Certified bond orders and spin correlations of m-divinylbenzene in the Hubbard model

The molecule is C₁₀H₁₀, with the SMILES C=Cc1cccc(C=C)c1. Its 10 carbons, numbered in that order, have one π orbital each, and the 10 bonds are 1–2–…–9, 3–10 and 7–10. The Hamiltonian is H = −t Σ hᵢⱼ + U Σ nᵢ↑nᵢ↓, where hᵢⱼ = Σσ (c†ᵢσ cⱼσ + h.c.) hops along a bond. Here t = 1 and U = 1.5, so energies are in units of t.

Consider the lowest state of this finite lattice model with 10 π electrons and total spin S = Sᶻ = 0, or the equal mixture if there are several. We bound its expectation values of 11 local operators X, such as h₁₂, n₁↑n₁↓ and S₁·S₂. A bond's order is ⟨hᵢⱼ⟩/2.

Bounds are rounded outwards (lower ones down, upper ones up). Ratios and percentages come from the printed numbers.

The Hückel levels are ±2.222, ±1.618, ±1.240, ±0.726 and ±0.618, so 10 free electrons close a shell below a gap of 1.236. Atom by atom, the frontier orbitals are (0.43, 0.26, −0.26, −0.43, 0, 0.43, 0.26, −0.26, −0.43, 0) at −0.618 and (0.43, −0.26, −0.26, 0.43, 0, −0.43, 0.26, 0.26, −0.43, 0) at 0.618. A Lanczos vector of spin 0 over 63,504 determinants shows that the lowest singlet has ⟨H⟩ ≤ −9.5411, against −9.0972 for the best determinant found, a correlation energy of 0.4439. So that singlet's ⟨X⟩ lies between the least and greatest values over all moments that obey its ceiling on ⟨H⟩, make ⟨A†B⟩ a positive semidefinite matrix, and have ⟨A†Z⟩ = 0 for Z = Σnᵢ − 10 and the total Sᶻ and S⁺. They are also invariant under spin rotations, particle–hole conjugation and the symmetry (1↔9, 2↔8, 3↔7, 4↔6). A and B run over 1, cᵢσ, nᵢ, nᵢ↑nᵢ↓, cᵢ↑cᵢ↓ and the spins Sᵢ and the families below, together with adjoints, spin-rotated images and i ↔ j.

level | added | moments | ⟨H⟩ ≥ | room under the ceiling | room/correlation energy | seconds for all X
1 | nᵢ↓cᵢ↑ on the 10 atoms | 152 | −9.7489 | 0.2078 | 47% | 1.1
2 | Sᶻᵢcⱼ↑ + S⁻ᵢcⱼ↓ on the 10 bonds; Sᶻᵢcₖ↑ + S⁻ᵢcₖ↓ on the 12 pairs i, k two bonds apart | 525 | −9.5905 | 0.0494 | 11% | 5.4
3 | c†c and cc on all 45 pairs (the D, Q and G conditions); nᵢcⱼ↑ on the 10 bonds; c†ⱼ↓cᵢ↑cᵢ↓ on the 10 bonds | 1641 | −9.5578 | 0.0167 | 3.8% | 75
4 | stationarity conditions, ⟨[H, A†B]⟩ = 0, true of any eigenstate, for A and B of the form cᵢ↑ or nᵢ↓cᵢ↑ | 1641 | −9.5553 | 0.0142 | 3.2% | 66

Each end of each interval on ⟨X⟩ has its own verified certificate.

X | free electrons | level 1 | level 2 | level 3 | level 4 | symmetry-averaged trial state
h₁₂ | 1.824 | [1.31, 1.90] | [1.57, 1.83] | [1.644, 1.792] | [1.707, 1.740] | 1.730
h₂₃ | 0.810 | [0.44, 1.21] | [0.60, 0.98] | [0.674, 0.892] | [0.756, 0.803] | 0.776
h₃₄ | 1.207 | [0.77, 1.44] | [1.02, 1.32] | [1.093, 1.262] | [1.154, 1.203] | 1.183
h₃,₁₀ | 1.242 | [0.87, 1.36] | [1.08, 1.30] | [1.142, 1.265] | [1.190, 1.227] | 1.214
h₄₅ | 1.342 | [1.02, 1.41] | [1.195, 1.363] | [1.242, 1.341] | [1.281, 1.313] | 1.301
h₁₂ − h₂₃ | 1.014 | [0.19, 1.41] | [0.63, 1.21] | [0.772, 1.101] | [0.905, 0.983] | 0.954
n₁↑n₁↓ | 0.250 | [0.074, 0.241] | [0.127, 0.203] | [0.1439, 0.1887] | [0.1632, 0.1701] | 0.1674
n₃↑n₃↓ | 0.250 | [0.121, 0.272] | [0.172, 0.234] | [0.1868, 0.2236] | [0.2019, 0.2137] | 0.2087
S₁·S₂ | −0.312 | [−0.61, 0.61] | [−0.484, −0.357] | [−0.4593, −0.3867] | [−0.4295, −0.4172] | −0.4247
S₂·S₃ | −0.061 | [−0.56, 0.56] | [−0.148, −0.027] | [−0.1169, −0.0487] | [−0.0918, −0.0626] | −0.0761
S₄·S₆ | 0.000 | [−0.61, 0.61] | [−0.054, 0.079] | [−0.007, 0.058] | [0.000, 0.053] | 0.027

Level 1 proves that bond 1–2 has a higher order than 2–3 and that the interaction lowers ⟨n₁↑n₁↓⟩. Level 2 proves that the interaction lowers ⟨S₁·S₂⟩ and that the interaction lowers ⟨n₃↑n₃↓⟩. At these digits no level proves that the spins on atoms 4 and 6 are ferromagnetically correlated, as in the trial state. Subtracting level 4's intervals of h₁₂ and h₂₃ would give [0.904, 0.984], 1.03 times as wide as bounding the difference itself. Stationarity narrows the intervals by 18% for S₄·S₆ up to 85% for n₁↑n₁↓.

A worse trial state raises the ceiling. At level 3 the interval for h₂₃ then grows like this:

ceiling raised by | room | interval | width/√room
0 | 0.0167 | [0.674, 0.892] | 1.7
0.02 | 0.0367 | [0.620, 0.943] | 1.7
0.05 | 0.0667 | [0.562, 0.998] | 1.7
0.2 | 0.2167 | [0.381, 1.162] | 1.7

From the first row to the third, the width goes as the room to the power 0.50, near the ½ expected if the least energy at fixed ⟨X⟩ is quadratic in ⟨X⟩.